A rotor, row by row in Fourier space

(a) A particle on a ring has H = (p − 1/4)² + V on 2π-periodic functions, with p = −i d/dθ and V = −cos θ + cos 3θ. Enclose its lowest energy E₀.
(b) As in (a), with V = −6 cos θ + cos 3θ.

Bounds are rounded outwards (lower ones down, upper ones up). Gaps and percentages come from the rounded numbers as printed.

(a) On e^(inθ), H has the diagonal dₙ = (n − 1/4)², with −1/2 at distance 1 and 1/2 at distance 3. For weights wₙ > 0, 2|ab| ≤ ta² + b²/t with t = wₘ/wₙ on each link shows that H ≥ E if (dₙ − E)wₙ ≥ Σ|Hₙₘ|wₘ, summed over m ≠ n, in every row. Start from w = 1 and raise the weights to the least integers that work.

For E = −2/3 the weights are 3, 7, 5, 2 at n = −1, …, 2:
  n = −1: (107/48)·3 = 107/16 ≥ (1/2)(1 + 7) + (1/2)(1 + 2) = 11/2
  n = 0: (35/48)·7 = 245/48 ≥ (1/2)(3 + 5) + (1/2)(1 + 1) = 5
  n = 1: (59/48)·5 = 295/48 ≥ (1/2)(7 + 2) + (1/2)(1 + 1) = 11/2
  n = 2: (179/48)·2 = 179/24 ≥ (1/2)(5 + 1) + (1/2)(3 + 1) = 5
Further out w = 1, the left side is at least 275/48 and the right at most 11/2. So E₀ ≥ −2/3 > −0.667.

For E = −1/2 the weights are 2, 3, 8, 25, 16, 4, 2 at n = −3, …, 3:
  n = −3: (177/16)·2 = 177/8 ≥ (1/2)(1 + 3) + (1/2)(1 + 25) = 15
  n = −2: (89/16)·3 = 267/16 ≥ (1/2)(2 + 8) + (1/2)(1 + 16) = 27/2
  n = −1: (33/16)·8 = 33/2 ≥ (1/2)(3 + 25) + (1/2)(1 + 4) = 33/2
  n = 0: (9/16)·25 = 225/16 ≥ (1/2)(8 + 16) + (1/2)(2 + 2) = 14
  n = 1: (17/16)·16 = 17 ≥ (1/2)(25 + 4) + (1/2)(3 + 1) = 33/2
  n = 2: (57/16)·4 = 57/4 ≥ (1/2)(16 + 2) + (1/2)(8 + 1) = 27/2
  n = 3: (129/16)·2 = 129/8 ≥ (1/2)(4 + 1) + (1/2)(25 + 1) = 31/2
Further out w = 1, the left side is at least 233/16 and the right at most 10. So E₀ ≥ −1/2 = −0.5.

The amplitudes −1, −1, 4, 17, 10, 1, −1 from n = −3 give E₀ ≤ [169/16 + 81/16 + 25 + 289/16 + 225/4 + 49/16 + 121/16 − (1 − 4 + 68 + 170 + 10 − 1) + (−17 − 10 + 4 − 17)]/(1 + 1 + 16 + 289 + 100 + 1 + 1) = −2535/6544 < −0.387.

So −0.500 ≤ E₀ ≤ −0.387, a gap of 9.9% of the zero-point energy (1.14). Numerically (uncertified) E₀ ≈ −0.3969. On the same scale the lower bounds −0.667 and −0.500 miss it by 24% and 9.0%, and the upper by 0.87%. Weights ignore the links' signs, and so can't pass about −0.459, the numerical level with every link made negative.

(b) On e^(inθ), H has the diagonal dₙ = (n − 1/4)², with −3 at distance 1 and 1/2 at distance 3.

For E = −19/4 the weights are 3, 7, 15, 22, 19, 10, 4, 2 at n = −3, …, 4:
  n = −3: (245/16)·3 = 735/16 ≥ 3(1 + 7) + (1/2)(1 + 22) = 71/2
  n = −2: (157/16)·7 = 1099/16 ≥ 3(3 + 15) + (1/2)(1 + 19) = 64
  n = −1: (101/16)·15 = 1515/16 ≥ 3(7 + 22) + (1/2)(1 + 10) = 185/2
  n = 0: (77/16)·22 = 847/8 ≥ 3(15 + 19) + (1/2)(3 + 4) = 211/2
  n = 1: (85/16)·19 = 1615/16 ≥ 3(22 + 10) + (1/2)(7 + 2) = 201/2
  n = 2: (125/16)·10 = 625/8 ≥ 3(19 + 4) + (1/2)(15 + 1) = 77
  n = 3: (197/16)·4 = 197/4 ≥ 3(10 + 2) + (1/2)(22 + 1) = 95/2
  n = 4: (301/16)·2 = 301/8 ≥ 3(4 + 1) + (1/2)(19 + 1) = 25
Further out w = 1, the left side is at least 365/16 and the right at most 20. So E₀ ≥ −19/4 = −4.75.

For E = −14/3 the weights are 3, 8, 23, 54, 82, 71, 37, 14, 5, 2 at n = −4, …, 5:
  n = −4: (1091/48)·3 = 1091/16 ≥ 3(1 + 8) + (1/2)(1 + 54) = 109/2
  n = −3: (731/48)·8 = 731/6 ≥ 3(3 + 23) + (1/2)(1 + 82) = 239/2
  n = −2: (467/48)·23 = 10741/48 ≥ 3(8 + 54) + (1/2)(1 + 71) = 222
  n = −1: (299/48)·54 = 2691/8 ≥ 3(23 + 82) + (1/2)(3 + 37) = 335
  n = 0: (227/48)·82 = 9307/24 ≥ 3(54 + 71) + (1/2)(8 + 14) = 386
  n = 1: (251/48)·71 = 17821/48 ≥ 3(82 + 37) + (1/2)(23 + 5) = 371
  n = 2: (371/48)·37 = 13727/48 ≥ 3(71 + 14) + (1/2)(54 + 2) = 283
  n = 3: (587/48)·14 = 4109/24 ≥ 3(37 + 5) + (1/2)(82 + 1) = 335/2
  n = 4: (899/48)·5 = 4495/48 ≥ 3(14 + 2) + (1/2)(71 + 1) = 84
  n = 5: (1307/48)·2 = 1307/24 ≥ 3(5 + 1) + (1/2)(37 + 1) = 37
Further out w = 1, the left side is at least 1547/48 and the right at most 24. So E₀ ≥ −14/3 > −4.667.

The amplitudes 3, 11, 19, 16, 6, 1 from n = −2 give E₀ ≤ [729/16 + 3025/16 + 361/16 + 144 + 441/4 + 121/16 − 6(33 + 209 + 304 + 96 + 6) + (48 + 66 + 19)]/(9 + 121 + 361 + 256 + 36 + 1) = −809/196 < −4.127.

So −4.667 ≤ E₀ ≤ −4.127, a gap of 51% of the zero-point energy (1.06). Numerically (uncertified) E₀ ≈ −4.1358. On the same scale the lower bounds −4.750 and −4.667 miss it by 58% and 50%, and the upper by 0.83%. Weights ignore the links' signs, and so can't pass about −4.633, the numerical level with every link made negative.